Enclosing the natural occupation numbers of H₂AlSH

H₂AlSH has a symmetric H₂Al–S unit in the yz plane, with z pointing from Al to S, and H′ turned about z by τ from the +y side. It has Al–H = 1.58 Å, Al–S = 2.20 Å, S–H′ = 1.35 Å, ∠HAlS = 118°, ∠AlSH′ = 95° and τ = 0°. Ĥ is the Coulomb Hamiltonian of 8 electrons (24 more are frozen) in 8 orbitals: 11a′² 12a′² 13a′² 3a″² of Hartree–Fock (RHF) in cc-pVDZ, and the span of their 4 most occupied MP2 natural virtuals. Its rounded integrals define a finite-basis problem, not the continuum one. Energies are in mEh, with totals counted from E(RHF) = −641.228 Eh. The Fock levels are 11a′ −529 (47% on S), 12a′ −442 (63% on H), 13a′ −420 (63% on S), 3a″ −383 (94% on S), 14a′ 334, 4a″ 476, 15a′ 492 and 16a′ 616. Percentages are uncertified weights of orbitals on sets of like atoms and, below, of vectors in excitations i → a of the RHF determinant (only the largest are listed).

ψ is the lowest of 924 ¹A′ states (in Cs), and n₁ ≥ … ≥ n₈ are the eigenvalues of its spin-summed one-electron density matrix. Given sharp floors L under its energy and β under the next level, bound them from the energies E and occupations of trial states φ: Ritz vectors in the Hartree–Fock determinant's Krylov spaces. Bounds are rounded outwards. Widths are taken from the printed bounds; other table entries, intermediate steps and diagnostics use unrounded values.

As an exception, sums of occupations come from their rounded bounds. The margin (±) from Weyl's inequality is rounded up.

The second ¹A′ level (81% 13a′ → 14a′), rounded down, is β = 431. A verified Cholesky factorization of Ĥ − β plus a rank-one term proves that only ψ lies below it (this step needs the whole matrix, and is not timed below). A converged Temple bound gives L ≈ −48.312. By Eckart, the angle between φ and ψ has sin²θ ≤ (E − L)/(β − L). Half of any orbital's occupation is a probability, sin²α, and no measurement separates two states by more than their angle, so α moves by at most θ. By min–max this holds for each n_k.

Krylov 2 lies 2.1241 above L, so θ ≤ arcsin √(2.1241/479.312) ≈ 0.06662. Its n₅ = 0.0179 has α = 0.0949, so ψ's lies between 2 sin²(0.0949 − θ) and 2 sin²(0.0949 + θ), in [0.001, 0.052]. Its n₄ = 1.9739 has α = 1.4563, so ψ's lies between 2 sin²(1.4563 − θ) and 2 sin²(1.4563 + θ), in [1.935, 1.996]. Weyl's inequality with the trace distance gives only n₅ = 0.0179 ± 0.134, which does not even prove it positive. The last column divides by the uncertified true n₅ = 0.0197.
φ | dimension | ms to find φ | E − L | θ ≤ | true θ (uncertified) | n₄ of φ | of ψ | n₅ of φ | of ψ | width/n₅
RHF | 1 | <0.1 | 48.3 | 0.324 | 0.18 | 2 | [1.798, 2] | 0 | [0, 0.202] | 10
Krylov 2 | 2 | 0.8 | 2.12 | 0.0667 | 0.041 | 1.9739 | [1.935, 1.996] | 0.0179 | [0.001, 0.052] | 2.6
Krylov 4 | 4 | 1 | 0.0975 | 0.0143 | 0.010 | 1.9692 | [1.961, 1.976] | 0.0196 | [0.014, 0.026] | 0.61
Krylov 6 | 6 | 2 | 0.0102 | 0.00463 | 0.0033 | 1.9688 | [1.9665, 1.9711] | 0.0199 | [0.0180, 0.0218] | 0.19
Krylov 8 | 8 | 3 | 0.000885 | 0.00136 | 0.00084 | 1.9688 | [1.9681, 1.9696] | 0.0198 | [0.0192, 0.0204] | 0.061

With Krylov 8's θ ≤ 0.00136:
occupation | φ's natural orbital | in φ | α | in ψ
n₁ | 90% 12a′ | 1.9992 | 1.5502 | [1.99903, 1.99926]
n₂ | 70% 11a′ | 1.9899 | 1.4998 | [1.98955, 1.99033]
n₃ | 100% 3a″ | 1.9754 | 1.4597 | [1.9747, 1.9760]
n₄ | 70% 13a′ | 1.9688 | 1.4457 | [1.9681, 1.9696]
n₅ | 94% 14a′ | 0.0198 | 0.0996 | [0.0192, 0.0204]
n₆ | 100% 4a″ | 0.0195 | 0.0989 | [0.0189, 0.0201]
n₇ | 66% 16a′ | 0.0173 | 0.0932 | [0.0168, 0.0179]
n₈ | 61% 15a′ | 0.0101 | 0.0710 | [0.00968, 0.01046]

The weak occupations, from n₅ on, add up to [0.0645, 0.0689], while 8 less the others gives [0.0648, 0.0687]. Between 0.02 and 1.98, a common rule for choosing active orbitals, lie n₃ to n₄, and n₅ and n₆ remain undecided. Lowering L by 0.1 would widen n₅ to [0.014, 0.026], by 1 to [0.005, 0.042] and by 10 to [0, 0.116].

Varying Al–S, with new orbitals, Krylov 8 gives:
Al–S | E − L | β − L | θ ≤ | n₄ of φ | of ψ | n₅ of φ | of ψ
1.90 Å | 0.000349 | 520 | 0.000820 | 1.9726 (12a′) | [1.97225, 1.97302] | 0.0196 (4a″) | [0.01928, 0.01993]
2.20 Å | 0.000885 | 479 | 0.00136 | 1.9688 (13a′) | [1.9681, 1.9696] | 0.0198 (14a′) | [0.0192, 0.0204]
2.60 Å | 0.00177 | 434 | 0.00202 | 1.9649 (13a′) | [1.9638, 1.9660] | 0.0302 (14a′) | [0.0292, 0.0312]